Anticommutation bounds for the Kitaev model in a field on an 8-site fragment of the face-centred cubic lattice

With Pauli matrices X, Y, Z on 8 sites, H is the sum of
2XᵢXⱼ on i–j = 1–2, 3–5, 4–6
2YᵢYⱼ on i–j = 1–5, 2–6, 3–4
2ZᵢZⱼ on i–j = 1–3, 2–4, 5–7, 6–8
−Zᵢ on every site
Bound its lowest eigenvalue E₀.

Bounds, including those on the stars' eigenvalues, are rounded outwards (lower ones down, upper ones up). Percentages come from the printed bounds.

The 18 terms alone give E₀ ≥ −10×2 − 8×1 = −28. If strings P anticommute in pairs, (Σ cP)² = Σ c². Split H into such groups, and add up their minima:
  2X₁X₂ + 2Z₂Z₄ ≥ −√8
  2X₃X₅ + 2Y₁Y₅ + 2Z₅Z₇ ≥ −√12
  2X₄X₆ + 2Y₂Y₆ + 2Z₆Z₈ ≥ −√12
  2Y₃Y₄ + 2Z₁Z₃ ≥ −√8
  the 8 terms left, one by one, ≥ −8
So E₀ ≥ −2×√8 − 2×√12 − 8×1 ≥ −20.586.

Halving some terms between two groups does better:
  X₁X₂ + Y₁Y₅ + 2Z₁Z₃ ≥ −√6
  X₁X₂ + Y₂Y₆ + 2Z₂Z₄ ≥ −√6
  X₃X₅ + Y₁Y₅ + 2Z₅Z₇ ≥ −√6
  X₃X₅ + Y₃Y₄ − Z₃ ≥ −√3
  X₄X₆ + Y₂Y₆ + 2Z₆Z₈ ≥ −√6
  X₄X₆ + Y₃Y₄ − Z₄ ≥ −√3
  the 6 terms left, one by one, ≥ −6
So E₀ ≥ −4×√6 − 2×√3 − 6×1 ≥ −19.263.

Or split H into stars, each with the field on a site and half of each of its bonds. Their lowest eigenvalues are at least −2.45 for {1…6} and −2 for {7,8}, so E₀ ≥ −18.7.

From above, take a stabilizer state with Z₁ = Z₂ = Z₇ = Z₈ = +1 and X₃X₅ = Z₂Z₄ = Z₆Z₈ = −1. Then Z₄ = Z₂Z₄·Z₂ = −1 (frustrated) and Z₆ = Z₆Z₈·Z₈ = −1 (frustrated). The other 9 terms average 0, as each anticommutes with one of these (X₁X₂ with Z₁, X₄X₆ with Z₂Z₄, Y₁Y₅ with Z₁, Y₂Y₆ with Z₂, Y₃Y₄ with X₃X₅, Z₁Z₃ with X₃X₅, Z₅Z₇ with X₃X₅, Z₃ with X₃X₅, …). So E₀ ≤ −3×2 − 4×1 + 2×1 = −8.

Diagonalization certifies −11.91626 ≤ E₀ ≤ −11.91625. Relative to that upper bound, the groups are 62% off, the stars 57% and the stabilizer state 33%. A moment bound minimizes ⟨H⟩ requiring only ⟨O†O⟩ ≥ 0, for O in the span of 1 and:
  the 24 single Paulis (38 moments after symmetry): E₀ ≥ −20.473, 72% off
  the 18 terms, knowing only which anticommute (Lovász): E₀ ≥ −18.393, 54% off
  the terms, with their true products (70 moments): E₀ ≥ −12.855, 7.9% off
  + all strings on a site or bond (337 moments, 0.1 s): E₀ ≥ −12.331, 3.5% off
  + products of touching terms (407 moments, 0.2 s): E₀ ≥ −12.123, 1.7% off
  + products of any two terms (949 moments, 2 s): E₀ ≥ −11.947, 0.26% off

Uncertified means of each type of term:
term | Lovász | last relaxation | a ground state
XX | −0.369 | −0.525 | −0.502
YY | −0.369 | −0.525 | −0.502
ZZ | −0.857 | −0.510 | −0.557
Z | 0.889 | 0.195 | 0.180